A one-dimensional cluster A₃B with contact forces

The real line holds three bosons A of mass 3 and one particle B of mass 2. H = Σpᵢ²/2mᵢ + Σgᵢⱼδ(xᵢ − xⱼ) over six pairs (ħ = 1), where g(AA) = −1 and g(AB) = −4. Is A₃B stable, and where is the bottom E of its spectrum?

Decimal bounds, including those on the margin of stability, are rounded outwards (lower ones down, upper ones up). Percentages come from the printed bounds.

A pair of reduced mass μ has the cusp exp(−κ|x|), with κ = −μg: κ(AA) = 1 × 3/2 = 3/2 and κ(AB) = 4 × 6/5 = 24/5. So A₂ is bound at −½ × 3/2 × 1 = −3/4 and AB is bound at −½ × 24/5 × 4 = −48/5.

Hall–Post: the internal kinetic energy is the sum of the pairs' relative ones with weights (mᵢ + mⱼ)/11, and each weight divides that pair's energy. That gives E ≥ −3 × (3/4)/(6/11) − 3 × (48/5)/(5/11) = −13497/200 = −67.4850.

Barta: E is at least the least Hψ/ψ of any positive ψ. The product ψ of the six cusps cancels every δ, and decays in each gap at the rate a = Σκ of the pairs spanning it. With vᵢ = −∂ᵢ ln ψ/mᵢ, the two orderings up to reflection have
ordering | a | v | Hψ/ψ = −Σ½mv² | probability
AAAB | 39/5, 63/5, 72/5 | −13/5, −8/5, −3/5, 36/5 | −507/50 − 96/25 − 27/50 − 1296/25 = −1659/25 | 13/37
AABA | 39/5, 63/5, 39/5 | −13/5, −8/5, 12/5, 13/5 | −507/50 − 96/25 − 144/25 − 507/50 = −747/25 | 24/37
The least value, in AAAB, proves E ≥ −1659/25 = −66.3600. The probabilities go as 1/Πa, and averaging gives E ≤ −7899/185 ≤ −42.6972.

The v need not be a gradient. Squaring ∂ᵢ + mᵢvᵢ proves E ≥ −max Σ½mv² whenever the separation speeds of two neighbours, before and after their exchange, add up to at least −2g: 2 for AA and 8 for AB. The optimum rounds to this, with v reversed and negated in mirror images.
ordering | v | Σ½mv²
AAAB | −2.31, −1.31, −0.31, 5.88 | 45.29685
AABA | −3.04, −2.04, 1.96, 3.77 | 45.26575
In AABA, for instance, AA has 2 × 1 = 2, AB has 4 + 4 = 8 with ABAA and BA has 1.81 + 6.19 = 8 with AAAB. Hence E ≥ −45.29685.

For an upper bound, let the rate in a gap depend freely on the two groups that it separates: a = 9 for A–A₂B, 12.7 for B–A₃ and 13.3 for A₂–AB.
ordering | probability | v | Σ½mv² | contacts Σga
AAAB | 0.4147 | −3, −43/30, 0.2, 6.35 | 56.96 | −9 − 13.3 − 50.8 = −73.1
AABA | 0.5853 | −3, −43/30, 2.15, 3 | 34.70 | −9 − 53.2 − 36 = −98.2
The unrounded entries give E ≤ −43.8534, and sums of 3, 8 and 24 such functions, with identical particles told apart and then symmetrized, give −44.1618, −44.2806 and −44.3106 (1.5 s).

Against E ≤ −44.3106, relative gaps are 52% for Hall–Post, 50% for Barta and 2.2% for the unrounded v, whose bound is −45.2810 (9 ms). Uncertified, the optimum's multipliers (and the trial state) give probability 0.510 (0.561) to AABA and 0.490 (0.439) to AAAB, while ⟨δ⟩ is 4.45 (4.72) for AA and 6.43 (6.20) for AB.

The same bound on the fragments gives thresholds of at least −24.5847 for A + A₂B, −207/20 for A₂ + AB and −3 for B + A₃. So A₃B is stable, by at least 19.7259, or about 45% of |E|.